Forces and potentials from energy bounds for ¹Σ⁺ and ³Σ⁺ in LiHe₂H⁶⁺ (line, R = 0.8 bohr)

Two electrons move in the continuum around fixed nuclei: Li, He(1), He(2) and H lie on a line in that order, with spacing R, where R = 0.8. In atomic units Ĥ = h₁ + h₂ + 1/r₁₂, with h = −∇²/2 − 3/r_Li − 2/r_He(1) − 2/r_He(2) − 1/r_H. Energies omit the nuclear repulsion, 2/0.8 + 4/0.8 + 6/0.8 + 2/1.6 + 6/1.6 + 3/2.4 = 21.25. The point group is C∞v, of whose rotations about the z axis only multiples of 45° are used to sort the states. In each of the sectors ¹Σ⁺ (totally symmetric) and ³Σ⁺, the levels are E₀ ≤ E₁ ≤ …, with each multiplet counted once. What does an enclosure of E₀ prove about the exact state?

Bounds are rounded outwards (lower ones and ρ down, upper ones up), and the factor 2λ + 2c − s is rounded up. Relative widths come from the printed numbers.

Certified lower bounds on the levels of h include −9.303 (1σ), −7.475 (2σ), −5.285 (3σ) and −3.689 (4σ). Their sums bound the levels of Ĥ, as the repulsion is positive. Bazley's projection, 1/r₁₂ ≥ (Q r₁₂ Q)⁻¹ with Q spanned by the pairs of 28 orbitals, restores part of it:

sector | some low configurations without repulsion | Bazley's E₀ ≥ | Bazley's E₁ ≥
¹Σ⁺ | (1σ)² −18.606, 1σ 2σ −16.778, (2σ)² −14.950 | −17.209 | −15.451
³Σ⁺ | 1σ 2σ −16.778, 1σ 3σ −14.588, 1σ 4σ −12.992 | −15.957 | −13.761

A normalized ψ of K correlated Gaussians has λ = ⟨Ĥ⟩ and r = (Ĥ − λ)ψ. Even with half its kinetic energy, h is certified to stay above −14.8. So with T the electrons' kinetic energy and any s > 0, Ĥ + c ≥ (T + s)/2 for c = 29.6 + s/2. Given ρ ≤ E₁ and μ ≥ ⟨r|(Ĥ + c)⁻¹|r⟩, the weighted Temple inequality bounds λ − E₀ by ε = μ(ρ + c)/(ρ − λ). Where Bazley's bound on E₀ is closer, ε is the distance to that. The part χ of ψ orthogonal to the exact state lies above ρ and has ⟨χ|Ĥ − E₀|χ⟩ ≤ ε, so ‖χ‖² ≤ b = ε/(ρ − λ) and ⟨χ|T|χ⟩ ≤ τ = 2ε + (2λ + 2c − s)b. By hydrogen's inequality ⟨χ|1/r|χ⟩ ≤ ‖χ‖‖∇χ‖, its 1/r₁₂ is at most √(bτ), and its Σ1/r over both electrons twice that. For an operator A ≥ 0, √⟨A⟩ obeys the triangle inequality, so the exact mean lies between the two values (√⟨ψ|A|ψ⟩ ± √⟨χ|A|χ⟩)², once the larger is divided by 1 − b. Each step is rounded outwards, with μ covering the rounding of λ, and each ± has one more unit in its last digit for the rounding of the root before it.

¹Σ⁺ has ρ = −15.451, s = 5 and c = 32.1. Some smaller bases give:

K | λ | μ | ε | b | τ | √(T in ψ) ± √τ | exact T
32 | −17.124 | 0.0149 | 0.085 | 0.0509 | 1.45 | 2.66 ± 1.22 | [2, 16]
64 | −17.1298 | 0.00202 | 0.0201 | 0.0120 | 0.340 | 2.666 ± 0.585 | [4.3, 10.7]
128 | −17.13054 | 0.000218 | 0.00217 | 0.00130 | 0.0368 | 2.666 ± 0.193 | [6.1, 8.2]

At K = 256 (28 s), λ = −17.130612 and μ = 1.79×10⁻⁵. Rounding up, ε = 0.000178, b = 0.000178/1.679612 = 0.000106, τ = 2·0.000178 + 24.94·0.000106 = 0.00300 and √(bτ) = 0.000564.

A | mean in ψ | its root ± √(bound in χ) | exact mean | relative width
T | 7.10921 | 2.6663 ± 0.0549 | [6.81, 7.41] | 8.4%
1/r₁₂ | 1.32950 | 1.1530 ± 0.0239 | [1.27, 1.39] | 9.0%
Σ1/r_Li | 4.14501 | 2.0359 ± 0.0337 | [4.00, 4.29] | 7.0%
Σ1/r_He(1) | 3.82471 | 1.9557 ± 0.0337 | [3.69, 3.96] | 7.1%
Σ1/r_He(2) | 2.16645 | 1.4719 ± 0.0337 | [2.06, 2.27] | 9.7%
Σ1/r_H | 1.15198 | 1.0733 ± 0.0337 | [1.08, 1.23] | 13%

³Σ⁺ has ρ = −13.761, s = 5 and c = 32.1. Some smaller bases give:

K | λ | μ | ε | b | τ | √(T in ψ) ± √τ | exact T
32 | −15.934 | 0.0125 | 0.023 | 0.0106 | 0.336 | 2.866 ± 0.581 | [5.2, 12.1]
64 | −15.9391 | 0.00191 | 0.0161 | 0.00740 | 0.235 | 2.867 ± 0.486 | [5.6, 11.4]
128 | −15.93980 | 0.000193 | 0.00163 | 0.000749 | 0.0238 | 2.867 ± 0.156 | [7.3, 9.2]

At K = 256 (28 s), λ = −15.939866 and μ = 1.98×10⁻⁵. Rounding up, ε = 0.000167, b = 0.000167/2.178866 = 7.67×10⁻⁵, τ = 2·0.000167 + 27.33·7.67×10⁻⁵ = 0.00244 and √(bτ) = 0.000433.

A | mean in ψ | its root ± √(bound in χ) | exact mean | relative width
T | 8.21827 | 2.8668 ± 0.0495 | [7.93, 8.51] | 7.1%
1/r₁₂ | 0.80361 | 0.8964 ± 0.0210 | [0.766, 0.842] | 9.5%
Σ1/r_Li | 3.78653 | 1.9459 ± 0.0296 | [3.67, 3.91] | 6.3%
Σ1/r_He(1) | 3.22232 | 1.7951 ± 0.0296 | [3.11, 3.33] | 6.8%
Σ1/r_He(2) | 2.85263 | 1.6890 ± 0.0296 | [2.75, 2.96] | 7.4%
Σ1/r_H | 1.45228 | 1.2051 ± 0.0296 | [1.38, 1.53] | 10%

The total energy E is E₀ ∈ [λ − ε, λ] plus the centres' own 21.25. The virial theorem gives the force on a uniform stretch, −R dE/dR = E + ⟨T⟩:

state | E | E + ⟨T⟩ | dE/dR | the frame tends to
¹Σ⁺ | [4.1192, 4.1194] | [10.9292, 11.5294] | [−14.42, −13.66] | expand
³Σ⁺ | [5.3099, 5.3102] | [13.2399, 13.8202] | [−17.28, −16.54] | expand

The exact means are ordered as follows.
T: ¹Σ⁺ < ³Σ⁺
1/r₁₂: ³Σ⁺ < ¹Σ⁺
Σ1/r_Li: ³Σ⁺ < ¹Σ⁺
Σ1/r_He(1): ³Σ⁺ < ¹Σ⁺
Σ1/r_He(2): ¹Σ⁺ < ³Σ⁺
Σ1/r_H: ¹Σ⁺ < ³Σ⁺